A wire network of seven cells at flux 1/12 per square

· 1 · 2
3 4 5 6
7 · · ·

Equal digits mark the unit squares of one cell, and thin wires follow the cells' outlines. With f = 1/12 flux quanta per square, bound the lowest eigenvalue λ of (−i d/ds − a)², where a is the vector potential along a wire and junctions are Kirchhoff. In a superconductor, λ sets the Little–Parks shift of Tc.

Bounds are rounded outwards (lower ones down, upper ones up). Percentages come from the printed bounds.

From the picture's lower left corner, the junctions are at A(1, 2), B(2, 2), C(3, 2), D(4, 2), E(0, 1), F(1, 1), G(2, 1), H(3, 1). A ring of length P whose flux is δ from an integer costs at least (2πδ/P)². Share out each wire's kinetic energy among rings:

cells enclosed | wires | P | flux | level | share | share×level ≥
1 | AB AB′ | 4 | 1/12 | π²/576 | 1/2 | 0.0085
2 | CD CD′ | 4 | 1/12 | π²/576 | 1/2 | 0.0085
3 | AE AF EF | 4 | 1/12 | π²/576 | 1/6 | 0.0028
4 | AB AF BG FG | 4 | 1/12 | π²/576 | 1/6 | 0.0028
5 | BC BG CH GH | 4 | 1/12 | π²/576 | 1/3 | 0.0057
6 | CD CH DH | 4 | 1/12 | π²/576 | 1/6 | 0.0028
7 | EF EF′ | 4 | 1/12 | π²/576 | 1/2 | 0.0085
1, 4 | AB′ AF BG FG | 6 | 1/6 | π²/324 | 1/3 | 0.0101
2, 6 | CD′ CH DH | 6 | 1/6 | π²/324 | 1/3 | 0.0101
3, 7 | AE AF EF′ | 6 | 1/6 | π²/324 | 1/3 | 0.0101
2, 5, 6 | BC BG CD′ DH GH | 8 | 1/4 | π²/256 | 1/6 | 0.0064
3, 4, 5 | AB AE BC CH EF FG GH | 8 | 1/4 | π²/256 | 1/6 | 0.0064
1, 3, 4, 5, 6 | AB′ AE BC CD DH EF FG GH | 12 | 5/12 | 25π²/5184 | 1/6 | 0.0079
3, 4, 5, 6, 7 | AB AE BC CD DH EF′ FG GH | 12 | 5/12 | 25π²/5184 | 1/6 | 0.0079

No wire's shares may exceed 1 in all, and each wire collects share×level from every ring through it. The phase θ is for later.

wire | cells beside it | ℓ | θ = 2πf∫x dy | share used | cost per probability
AB | 1, 4 | 1 | 0 | 1 | 0.0085 + 0.0028 + 0.0064 + 0.0079 = 0.0256
AB′ | 1 | 3 | −π/6 | 1 | 0.0085 + 0.0101 + 0.0079 = 0.0265
AE | 3 | 2 | 0 | 1 | 0.0028 + 0.0101 + 0.0064 + 0.0079 + 0.0079 = 0.0351
AF | 3, 4 | 1 | −π/6 | 1 | 0.0028 + 0.0028 + 0.0101 + 0.0101 = 0.0258
BC | 5 | 1 | 0 | 1 | 0.0057 + 0.0064 + 0.0064 + 0.0079 + 0.0079 = 0.0343
BG | 4, 5 | 1 | −π/3 | 1 | 0.0028 + 0.0057 + 0.0101 + 0.0064 = 0.0250
CD | 2, 6 | 1 | 0 | 1 | 0.0085 + 0.0028 + 0.0079 + 0.0079 = 0.0271
CD′ | 2 | 3 | −π/6 | 1 | 0.0085 + 0.0101 + 0.0064 = 0.0250
CH | 5, 6 | 1 | −π/2 | 1 | 0.0057 + 0.0028 + 0.0101 + 0.0064 = 0.0250
DH | 6 | 2 | −2π/3 | 1 | 0.0028 + 0.0101 + 0.0064 + 0.0079 + 0.0079 = 0.0351
EF | 3, 7 | 1 | 0 | 1 | 0.0028 + 0.0085 + 0.0064 + 0.0079 = 0.0256
EF′ | 7 | 3 | π/6 | 1 | 0.0085 + 0.0101 + 0.0079 = 0.0265
FG | 4 | 1 | 0 | 1 | 0.0028 + 0.0101 + 0.0064 + 0.0079 + 0.0079 = 0.0351
GH | 5 | 1 | 0 | 1 | 0.0057 + 0.0064 + 0.0064 + 0.0079 + 0.0079 = 0.0343

The cheapest wire bounds the whole, so λ ≥ 0.0250, set by BG, CD′ and CH. From above, London's trial state has constant modulus. If its phase winds (0, 0, 0, 0, 0, 0, 0) times around the cells, its loop currents 2πj obey Kirchhoff's equations, with lengths as resistances and winding − flux as the source:

4j₁ − j₄ = −1/12
4j₂ − j₆ = −1/12
4j₃ − j₄ − j₇ = −1/12
−j₁ − j₃ + 4j₄ − j₅ = −1/12
−j₄ + 4j₅ − j₆ = −1/12
−j₂ − j₅ + 4j₆ = −1/12
−j₃ + 4j₇ = −1/12

Thus j ≈ (−0.0334, −0.0307, −0.0412, −0.0503, −0.0432, −0.0393, −0.0311), and Σj×(right side) ≈ 0.02243. Times 4π², over the total length 22, this gives λ ≤ 0.04026. The windings (1, 0, 0, 0, 0, 0, 0) give the next-lowest value, 0.4039.

Solving on each wire gives an exact count. The levels below k² number Σ⌊kℓ/π⌋ plus the negative pivots of the Hermitian matrix with diagonal Σ cot kℓ and off-diagonals −Σexp(iθ)/sin kℓ.

Here every kℓ is below π, so only the pivots count.

k | pivots, A to H | count
0.2003 | 13.7, 13.0, 14.3, 5.68, 8.12, 6.69, 6.59, 0.00097 | 0
0.2004 | 13.7, 13.0, 14.3, 5.68, 8.12, 6.68, 6.59, −0.0035 | 1

The count gives 0.040120 ≤ λ ≤ 0.040161. The rings reach 62% of that upper bound, and London's exceeds it by 0.25%.

The three methods at this and other fields:

flux f | rings' bound, best shares | λ | London's bound | windings
1/16 | 0.0146 | 0.0226 to 0.0227 | 0.0227 | (0, 0, 0, 0, 0, 0, 0)
1/12 | 0.0259 | 0.040120 to 0.040161 | 0.0403 | (0, 0, 0, 0, 0, 0, 0)
1/8 | 0.0579 | 0.0898 to 0.0899 | 0.0906 | (0, 0, 0, 0, 0, 0, 0)
3/16 | 0.112 | 0.198 to 0.199 | 0.204 | (0, 0, 0, 0, 0, 0, 0)
1/4 | 0.181 | 0.301 to 0.302 | 0.363 | (0, 0, 0, 0, 0, 0, 0)
3/8 | 0.184 | 0.439 to 0.440 | 0.522 | (0, 0, 0, 1, 0, 1, 0)
1/2 | 0.327 | 0.466 to 0.467 | 0.564 | (0, 0, 0, 1, 0, 1, 1)